The spatial extent of trans-nitrous acid from energy bounds alone

trans-Nitrous acid, HONO, is a chain H–O–N–O′ with dihedral angle τ (0° is cis), with z pointing from O to N and H in the yz plane on the +y side. It has O–H = 0.97 Å, O–N = 1.40 Å, O′–N = 1.17 Å, ∠HON = 103°, ∠O′NO = 111° and τ = 180°. Ĥ is the Coulomb Hamiltonian of 8 electrons (16 more are frozen) in 8 orbitals: 1a″² 9a′² 2a″² 10a′² of Hartree–Fock (RHF) in cc-pVDZ, and the span of their 4 most occupied MP2 natural virtuals. Its rounded integrals define a finite-basis problem, not the continuum one. Energies are in mEh, with totals counted from E(RHF) = −204.658 Eh. The Fock levels are 1a″ −681 (40% on N), 9a′ −615 (47% on O), 2a″ −519 (67% on O), 10a′ −451 (46% on O′), 3a″ 214 (55% on N), 11a′ 574 (52% on N), 12a′ 1059 and 4a″ 1178. Percentages are uncertified weights of orbitals on atoms and, below, of vectors in excitations i → a of the RHF determinant (only the largest are listed).

ψ is the lowest of 900 ¹A′ states (in Cs), and A is the spatial extent, Σr² over the 8 active electrons, about the centre of nuclear charge (in a₀²). Operators are projected on these states. Enclose ⟨A⟩ in ψ from the concavity of the lowest energy of Ĥ + λA, using a sharp floor under the second level and these trial states, found anew at each λ in fixed orbitals: configuration interaction with at most a given number of unpaired electrons, the seniority. Bounds are rounded outwards. Widths are taken from the printed bounds; other table entries, intermediate steps and diagnostics use unrounded values.

As exceptions, the worked example's bounds on ⟨A⟩, its δ, each λ* and ratios quoted in the text come from the printed numbers. The Ritz bound U is rounded up, and Temple's L down.

Shell by shell, RHF gives 2×4.897 (1a″) + 2×6.593 (9a′) + 2×6.109 (2a″) + 2×6.019 (10a′) ≈ 47.24. A's spectrum lies between A₋ = 34.6 and A₊ = 61. With ψ as a trial state, the lowest ¹A′ level of Ĥ + λ(A − 47.2) obeys E₀(λ) ≤ E₀(0) + λ(⟨A⟩ − 47.2). So ⟨A⟩ is enclosed by a Ritz bound U ≥ E₀(0) and Temple's L = E − σ²/(β − E) ≤ E₀(±λ), where E and σ are a trial state's mean energy and spread. β is the second level (at λ = 0, 72% 2a″ → 3a″) rounded down, and is proved by an untimed Cholesky factorization after lifting the lowest state. λ is in mEh per a₀².

Seniority 4 (766 functions) has U = −99.08. At λ = 20, L = −107.337 − 44.411²/(234 + 107.337) ≈ −113.12, so ⟨A⟩ ≥ 47.2 + (−113.12 + 99.08)/20 ≈ 46.4. At λ = −20, L = −102.532 − 49.697²/(316 + 102.532) ≈ −108.44, so ⟨A⟩ ≤ 47.2 + (−99.08 + 108.44)/20 ≈ 47.7.
λ | E | σ | β | L | ⟨A⟩
−100 | −233.30 | 117 | 349 | −256.93 | ≤ 48.8
−50 | −129.69 | 68.4 | 354 | −139.38 | ≤ 48.1
−20 | −102.53 | 49.7 | 316 | −108.44 | ≤ 47.7
−10 | −99.34 | 46.0 | 299 | −104.67 | ≤ 47.8
−5 | −98.85 | 44.8 | 289 | −104.02 | ≤ 48.2
0 | −99.08 | 43.9 | 279 | −104.19 | –
5 | −100.05 | 43.5 | 268 | −105.19 | ≥ 45.9
10 | −101.75 | 43.4 | 257 | −107.01 | ≥ 46.4
20 | −107.34 | 44.4 | 234 | −113.12 | ≥ 46.4
50 | −141.53 | 54.0 | 151 | −151.52 | ≥ 46.1
100 | −255.37 | 84.8 | −43 | −289.24 | ≥ 45.2

Summed over excited states, the uncertified curvature −E₀″(0) is χ = 2×1.79²/587 (62% 1a″ → 3a″) + 2×1.30²/1495 (27% 9a′ 10a′ → 11a′²) + 2×1.74²/1524 (17% 2a″ → 4a″) + 2×1.25²/1552 (12% 9a′ 10a′ → 11a′²) + … ≈ 0.0297. If the uncertainty δ = U − L(0) = 5.11 and χ stayed constant, ±λ would give a width of 2δ/λ + χλ, which is least, 1.1, at λ* = √(10.22/0.0297) ≈ 19. Of the actual 1.3, rounding aside, about 51% comes from curvature, 44% from the errors of L and the rest from the error of U.

For each trial space, trying round λ in a range set by λ*, the excitation gap and A's spread, and with the width in units of 0.153, the distance from RHF's 47.236 to the uncertified true 47.083:
trial | dimension | ms each | δ | λ* | best λ tried | lower | upper | width
RHF | 1 | <0.1 | 640 | 210 | 50, −100 | A₋ | 58 | 150
seniority 0 | 70 | 0.4 | 380 | 160 | 50, −100 | A₋ | 55 | 130
seniority 2 | 310 | 3 | 220 | 120 | 50, −100 | 40 | 51 | 72
seniority 4 | 766 | 47 | 5.1 | 19 | ±20 | 46.4 | 47.7 | 8.5
seniority 6 | 886 | 66 | 1.0 | 8.2 | ±10 | 46.82 | 47.33 | 3.3

From seniority 4 to seniority 6, δ shrinks 5.1-fold and the width 2.5-fold. Every interval contains the RHF value, 47.236, so the direction of the correlation shift is not decided. Of the uncertified shift, −0.153, changes of occupation (chiefly 1a″ −0.043, 2a″ −0.052, 10a′ −0.025, 3a″ +0.086 and 11a′ +0.027) supply −0.121. The other −0.032 is off-diagonal, A_pq times the density matrix, with its largest terms from 1a″–3a″ (2×1.16×(−0.0385) ≈ −0.089), 2a″–3a″ (2×0.344×0.0451 ≈ 0.031) and 10a′–11a′ (2×0.352×0.0413 ≈ 0.029).

Varying O–N, with new orbitals but λ kept near its best value above, seniority 6 gives:
O–N | RHF value | β − U | δ | λ | lower | upper
1.20 Å | 42.55 | 480 | 0.45 | ±5 | 42.31 | 42.67
1.40 Å | 47.24 | 379 | 1.0 | ±10 | 46.82 | 47.33
1.60 Å | 53.63 | 278 | 0.40 | ±5 | 53.14 | 53.55
1.90 Å | 64.79 | 189 | 0.032 | ±5 | 64.01 | 64.41
2.20 Å | 77 | 144 | 0.012 | ±5 | 75.45 | 75.98

So ⟨A⟩ rises at each step from 1.20 Å to 2.20 Å.